Quantum bond vibrations in a C₁₇H₁₃ skeleton with one five-membered ring, one six-membered ring and one eight-membered ring

In a Su–Schrieffer–Heeger model without Coulomb terms, 17 π electrons in all, each of spin ½, move on 17 carbon atoms, bonded along 1–2–3–4–5–6–7–8–9–10–11–4, 1–17–5, 10–12–13–14–15–16–12. The one-electron matrix h has −t on each of the 19 bonds, and each t is the coordinate of its own untruncated oscillator, with the potential (t − 1)²/κ and the quantum ω. In units of an unstrained bond's hopping, κ = 0.6 and ω = 0.1. Enclose the ground energy E, counted from the free oscillators' zero-point energy.

Bounds are rounded outwards (lower ones down, upper ones up), and both terms of a bond's energy are rounded so as to lower it. The tables' gaps come from the printed numbers.

At t = 1, det(x + h) = (x − 1)(x² + x − 1)(x¹⁴ − 17x¹² − x¹¹ + 112x¹⁰ + 13x⁹ − 362x⁸ − 60x⁷ + 596x⁶ + 118x⁵ − 460x⁴ − 88x³ + 122x² + 10x − 2). The occupied Hückel levels are −2.357, −2.145, −1.727, −1.534, −1.254, −1.000, −0.618, −0.590, −0.097, the last singly, which before rounding give −22.546. A Lewis structure that doubles 2–3, 4–11, 5–17, 6–7, 8–9, 10–12, 13–14, 15–16, at t = 1.6, gives E ≤ −8·2.6 = −20.8.

At any geometry the electrons' energy is at least −tr|X|, with X = h − μ, and tr|X| ≤ tr(A + XA⁻¹X)/2 for every matrix A > 0. That is quadratic in the t's, so H lies above a set of softened harmonic oscillators. For μ = 0 and a diagonal A, each atom adds −A/2. A bond gains −ct², with c the mean of 1/A on its two atoms, and its ground energy is −c/(1 − κc) + (ω/2)(√(1 − κc) − 1).
A = 2.1, as in McClelland's bound, gives E ≥ −17·1.05 − 19(0.6667 + 0.0078) = −30.6655. Better, take A = 2 on the 13 atoms with two bonds and 2.4 on the four atoms with three bonds:
nine bonds of type 2–2: c = 1/2, 1 − κc = 7/10, energy −0.7143 − 0.0082
eight bonds of type 2–3: c = 11/24, 1 − κc = 29/40, energy −0.6322 − 0.0075
two bonds of type 3–3: c = 5/12, 1 − κc = 3/4, energy −0.5556 − 0.0067
So E ≥ −(13·2 + 4·2.4)/2 − 9·0.7225 − 8·0.6397 − 2·0.5623 = −30.5447.

From above, relaxing the bonds to t = 1 + κp, with p the bond order, moves the levels to −3.15, −2.90, −2.38, −2.09, −1.69, −1.37, −0.92, −0.81, −0.21, at an elastic cost of 4.150. From the unrounded levels, that determinant gives E ≤ −26.671, and mixing in states with one phonon and one electron–hole pair gives E ≤ −26.730 (20 ms). The tables give upper minus lower bound relative to the upper bound's gain over Hückel, here 4.184. The choice A = |X|, with μ at the Fermi level, makes the inequality exact at one geometry, but here μ lies on the half-filled level, so |X| is singular. The first two rows are worked above, and the last bound is a separate certificate with a full matrix A.
A | E ≥ | gap
a number | −30.6655 | 94%
by number of bonds | −30.5447 | 91%
optimized (20 ms) | −27.109 | 9.1%

The optimized A leaves frequencies of 0.34 to 0.86 times ω. Against the determinant it loses 0.438, 31% of that in the potential's minimum and 69% in zero-point energy, while the phonon admixture gains 0.059. Uncertified:
bonds | relaxed t | mean t in the lower bound
1–2, 5–17, 10–11 | 1.38 | 1.37
1–17 | 1.40 | 1.40
2–3 | 1.41 | 1.41
3–4 | 1.35 | 1.35
4–5 | 1.30 | 1.30
4–11 | 1.30 | 1.29
5–6, 9–10 | 1.25 | 1.26
6–7, 8–9 | 1.47 | 1.46
7–8 | 1.28 | 1.28
10–12 | 1.29 | 1.28
12–13, 12–16 | 1.32 | 1.32
13–14, 15–16 | 1.44 | 1.43
14–15 | 1.33 | 1.33

one change | range of relaxed t | E ≥, optimized A | E ≤ | gap
ω = 0.03 | as above | −26.882 | −26.689 | 4.7%
ω = 0.3 | as above | −27.655 | −26.830 | 19%
ω = 0.5 | as above | −28.138 | −26.912 | 28%
ω = 1 | as above | −29.219 | −27.073 | 47%
κ = 0.1 | 1.05 to 1.07 | −23.351 | −23.243 | 15%
κ = 0.2 | 1.09 to 1.15 | −24.112 | −23.940 | 12%
κ = 0.3 | 1.13 to 1.23 | −24.865 | −24.637 | 11%
κ = 1.2 | 1.42 to 2.03 | −31.618 | −30.950 | 7.9%
κ = 1.5 | 1.47 to 2.34 | −33.911 | −33.087 | 7.8%